First stop band for sound in a laminate of three layers

Longitudinal waves cross an infinite laminate of period 1, obeying −(p u′)′ = λ w u with λ = (2πν)². Its layers have thicknesses d = 0.1, 0.5 and 0.4, moduli p = 5, 5 and 1, and densities w = 1, 5 and 5. Bound the frequencies ν₁ and ν₂ at the edges of the first gap.

Bounds are rounded outwards (lower ones down, upper ones up). Percentages come from the printed numbers, and those after “at least” are rounded down.

The edges are the two lowest antiperiodic eigenvalues λⱼ = 1/xⱼ, and by Hadamard's theorem the period's transfer matrix has (2 + tr T)/4 = Π(1 − λxⱼ). A layer with r = d/p, m = wd and φ² = λrm multiplies (u, pu′) by [[cos φ, r sin φ/φ], [−λm sin φ/φ, cos φ]]. The running product T is a power series with exact rational coefficients, shown here cut short and rounded:

through layer | r | m | T₁₁ | T₁₂ | T₂₁ | T₂₂
1 | 0.02 | 0.1 | 1 − 0.001λ + 1.6667×10⁻⁷λ² | 0.02 − 6.6667×10⁻⁶λ | −0.1λ + 3.3333×10⁻⁵λ² | 1 − 0.001λ + 1.6667×10⁻⁷λ²
2 | 0.1 | 2.5 | 1 − 0.136λ + 0.0031493λ² | 0.12 − 0.0067733λ | −2.6λ + 0.1192λ² | 1 − 0.176λ + 0.0048293λ²
3 | 0.4 | 2 | 1 − 1.576λ + 0.27056λ² | 0.52 − 0.17851λ | −4.6λ + 1.6979λ² | 1 − 0.816λ + 0.14744λ²

The full, unrounded product has
(2 + tr T)/4 ≈ 1 − 0.598 λ + 0.104501 λ² − 0.00722288 λ³ + 0.000267165 λ⁴ − 6.14827×10⁻⁶ λ⁵ + …

The xⱼ are the Green's operator's eigenvalues, all positive, and Newton's identities give its traces sₙ = Σ xⱼⁿ:
s₁ = Σr Σm/4 = 0.52×4.6/4 = 0.598
s₂ ≈ 0.598 s₁ − 0.104501 × 2 ≈ 0.148602
s₃ ≈ 0.598 s₂ − 0.104501 s₁ + 0.00722288 × 3 ≈ 0.0480410
s₄ ≈ 0.598 s₃ − 0.104501 s₂ + 0.00722288 s₁ − 0.000267165 × 4 ≈ 0.0164501
s₅ ≈ 0.598 s₄ − 0.104501 s₃ + 0.00722288 s₂ − 0.000267165 s₁ + 6.14827×10⁻⁶ × 5 ≈ 0.00576114

Since x₁ ≤ s₁, ν₁ ≥ 0.205 (Lyapunov, Krein). The ratio sₙ/sₙ₋₁ bounds x₁ from below, being a weighted mean of the xⱼ. Likewise the roots of (s₃ − xs₂)(s₅ − xs₄) = (s₄ − xs₃)² are Ritz values, and bound x₁ and x₂ from below. From these s₂ to s₅, x² − 0.48204x + 0.045139 ≈ 0, so x₁ ≥ 0.35482 and x₂ ≥ 0.127. Each leaves less of s₅ for the other: x₁⁵ + x₂⁵ ≤ s₅, with x₂ ≤ x₁, gives x₁ ≤ 0.35613 and x₂ ≤ 0.169. The exact traces confirm all four. Without rounding, in terms of ν = 1/(2π√x), and ending at other traces, against a true gap of about 0.15259 (uncertified, from the roots of 2 + tr T):

last trace | ν₁ | ν₂ | share of the gap proved
1 | ≥ 0.205 | ≥ 0.291 | none
2 | [0.256, 0.320] | ≥ 0.304 | none
3 | [0.263, 0.280] | ≥ 0.323 | 28.2%
4 | [0.2659, 0.2703] | [0.346, 0.654] | 49.6%
5 | [0.26669, 0.26719] | [0.387, 0.447] | 78.5%
6 | [0.266822, 0.266857] | [0.411, 0.424] | 94.5%
7 | [0.2668324, 0.2668347] | [0.4180, 0.4201] | 99.1%
8 | [0.2668331, 0.2668333] | [0.41920, 0.41953] | 99.9%
9 | [0.2668331, 0.2668332] | [0.419386, 0.419438] | 99.98%

Nine traces take 15 ms and forbid 0.2668332 < ν < 0.419386, a band 44% as wide as its central frequency. By their upper bounds, the two edges supply at least 59% and 24% of s₁, and 93% and 6.2% of s₃. The travel time is Σ√(rm) ≈ 0.04472 + 0.5000 + 0.8944, so Bragg's condition gives ν ≈ 0.347, inside the gap.